Ground-state phase diagram of the Ising model on the stretched triangular lattice

The infinite stretched triangular lattice consists of the integer points (x, y) with x + y even, with metric R² = x² + 5y². Each site has a spin σ = ±1, and H = Σ J σᵢσⱼ + Σ Y σᵢσⱼσₖσₗ, counting each pair once, with couplings labelled by symmetry class. Y acts on every image of the parallelogram (0,0), (2,0), (−1,1), (1,1) (2 per site).

class | R² | example | pairs per site
1 | 4 | (0,0) to (2,0) | 1
2 | 6 | (0,0) to (1,1) | 2
4 | 16 | (0,0) to (4,0) | 1

Bound the ground-state energy per site, E₀, for all real J₁, J₂, J₄ and Y.

With spatial averages C = ⟨σᵢσⱼ⟩ and U = ⟨σᵢσⱼσₖσₗ⟩, the energy per site is E = J₁C₁ + 2J₂C₂ + J₄C₄ + 2YU. An inequality that holds in every state of a small cluster can be averaged over all the cluster's symmetry images. That makes it a linear constraint on these moments in any configuration, periodic or not. Below, a, b, c, … are the values on a cluster's sites, in order, and brackets give the classes of their pairs.

On the straight row a (−2,0), b (0,0), c (2,0) [ab, bc in class 1; ac in 4], ⟨(a−b+c)²⟩ = 3 − 4C₁ + 2C₄ ≥ 1, as the sum is odd, so L₁ = 1 − 2C₁ + C₄ ≥ 0.
On the triangle a (0,0), b (2,0), c (1,1) [ab in 1; ac, bc in 2], (a+b−c)² ≥ 1 gives L₂ = 1 + C₁ − 2C₂ ≥ 0.
On the sites of L₂, (a+b+c)² ≥ 1 gives L₃ = 1 + C₁ + 2C₂ ≥ 0.
On the sites of L₁, (a+b+c)² ≥ 1 gives L₄ = 1 + 2C₁ + C₄ ≥ 0.
On the parallelogram a (0,0), b (2,0), c (−1,1), d (1,1), add these lines, whose means follow the arrows:
  −(ab + cd) → −2C₁
  abcd → U
Over 2⁴ states the least sum is −1, so L₅ = 1 − 2C₁ + U ≥ 0.
On the sites of L₅, add:
  −(ac + bd) → −2C₂
  abcd → U
Over 2⁴ states the least sum is −1, so L₆ = 1 − 2C₂ + U ≥ 0.
On the sites of L₅, add:
  ac + bd → 2C₂
  abcd → U
Over 2⁴ states the least sum is −1, so L₇ = 1 + 2C₂ + U ≥ 0.
On the sites of L₅, add:
  ab + cd → 2C₁
  abcd → U
Over 2⁴ states the least sum is −1, so L₈ = 1 + 2C₁ + U ≥ 0.
On a (−2,0), b (0,0), c (2,0), d (−1,1), e (1,1), add:
  ac → C₄
  −(abde + bcde) → −2U
Over 2⁵ states the least sum is −1, so L₉ = 1 + C₄ − 2U ≥ 0.
On the sites of L₉, add:
  ac → C₄
  abde + bcde → 2U
Over 2⁵ states the least sum is −1, so L₁₀ = 1 + C₄ + 2U ≥ 0.
On the sites of L₉, add:
  −(ab + bc + de) → −3C₁
  −(ad + ce) → −2C₂
  ac → C₄
  abde + bcde → 2U
Over 2⁵ states the least sum is −2, so L₁₁ = 2 − 3C₁ − 2C₂ + C₄ + 2U ≥ 0.
On the sites of L₉, add:
  −(ab + bc + de) → −3C₁
  ad + ce → 2C₂
  ac → C₄
  abde + bcde → 2U
Over 2⁵ states the least sum is −2, so L₁₂ = 2 − 3C₁ + 2C₂ + C₄ + 2U ≥ 0.
On the sites of L₉, add:
  2de + ab + bc → 4C₁
  −2(ad + bd + be + ce) → −8C₂
  −2ac → −2C₄
  abde + bcde → 2U
Over 2⁵ states the least sum is −4, so L₁₃ = 2 + 2C₁ − 4C₂ − C₄ + U ≥ 0.
On the sites of L₉, add:
  2de + ab + bc → 4C₁
  2(ad + bd + be + ce) → 8C₂
  −2ac → −2C₄
  abde + bcde → 2U
Over 2⁵ states the least sum is −4, so L₁₄ = 2 + 2C₁ + 4C₂ − C₄ + U ≥ 0.

These, with the obvious 1 − C₄ ≥ 0, enclose a polytope with 11 vertices. As E is linear, its least value at a vertex bounds E₀ from below.

vertex | k with Lₖ = 0 | C₁ | C₂ | C₄ | U | E
I | 1, 2, 5, 6, 9, 11, 13 | 1 | 1 | 1 | 1 | J₁ + 2J₂ + J₄ + 2Y
II | 1, 3, 5, 7, 9, 12, 14 | 1 | −1 | 1 | 1 | J₁ − 2J₂ + J₄ + 2Y
III | 2, 3, 4, 8, 9, 13, 14 | −1 | 0 | 1 | 1 | J₄ + 2Y − J₁
IV | 3, 4, 7, 8, 10, 14 | −1/3 | −1/3 | −1/3 | −1/3 | (−J₁ − 2J₂ − J₄ − 2Y)/3
V | 1, 2, 4, 6, 9, 10, 11 | 0 | 1/2 | −1 | 0 | J₂ − J₄
VI | 5, 6, 7, 8, 10, 13, 14 | 0 | 0 | 1 | −1 | J₄ − 2Y
VII | 1, 3, 4, 7, 9, 10, 12 | 0 | −1/2 | −1 | 0 | −J₂ − J₄
VIII | 5, 6, 10, 11 | 1/5 | 1/5 | 1/5 | −3/5 | (J₁ + 2J₂ + J₄ − 6Y)/5
IX | 1, 5, 10, 11, 12 | 1/3 | 0 | −1/3 | −1/3 | (J₁ − J₄ − 2Y)/3
X | 2, 4, 6, 8, 10, 13 | −1/3 | 1/3 | −1/3 | −1/3 | (2J₂ − J₁ − J₄ − 2Y)/3
XI | 5, 7, 10, 12 | 1/5 | −1/5 | 1/5 | −3/5 | (J₁ − 2J₂ + J₄ − 6Y)/5

Periodic structures realize these:
I: σ = +1 everywhere.
II: σ = −1 only where x ≡ 0 mod 2 (2-site cell).
III: σ = −1 only where x − y ≡ 0 mod 4 (2-site cell).
IV: σ = −1 only where x ≡ 0 mod 3 (3-site cell).
V: σ = −1 only where x − y ≡ 0, 2 mod 8 (4-site cell).
VI: σ = +1 only at (0,0), with periods (4,0), (2,2) (4-site cell).
VII: σ = −1 only where 3x − y ≡ 0, 2 mod 8 (4-site cell).
VIII: σ = +1 only where x ≡ 0 mod 5 (5-site cell).
IX: σ = −1 only where x + 3y ≡ 0, 2, 4 mod 12 (6-site cell).
X: σ = −1 only where x ≡ 0, 1, 2 mod 6 (6-site cell).
XI: σ = −1 only where x ≡ 0, 1, 2, 4, 8 mod 10 (10-site cell).

As all 11 are realized, the bound is always exact. A realized vertex is a ground state wherever no adjacent vertex (in brackets) is lower, for example:
IX: J₁ + 3J₂ + 2J₄ + 4Y ≥ 0 (I), J₁ + 2J₄ + 4Y ≥ 3J₂ (II), 3J₂ + 2Y ≥ J₁ + 2J₄ (V), 2Y ≥ J₁ + 3J₂ + 2J₄ (VII), 3J₂ + 4J₄ ≥ J₁ + 4Y (VIII), 4J₄ ≥ J₁ + 3J₂ + 4Y (XI).
X: J₁ + J₂ + J₄ + 2Y ≥ 0 (I), 2J₄ + 4Y ≥ J₁ + J₂ (III), J₂ ≤ 0 (IV), J₁ + J₂ + 2Y ≥ 2J₄ (V), J₁ + 4J₄ ≥ 2J₂ + 4Y (VI).
XI: J₁ + J₄ + 4Y ≥ 2J₂ (II), 2J₂ + 4J₄ ≥ J₁ + 4Y (VI), 6Y ≥ J₁ + 3J₂ + 6J₄ (VII), J₁ + 3J₂ + 4Y ≥ 4J₄ (IX).

The last table starts from the box in which each moment has its own range, and admits the Lₖ by cluster size. It counts the region's vertices and those that a structure realizes. The searches whose results were kept took 0.4 s.

inequalities | vertices | realized | relative volume
none | 16 | 2 | 11.5
up to 3 sites | 10 | 3 | 2.87
up to 4 sites | 13 | 8 | 1.66
up to 5 sites | 11 | 11 | 1.00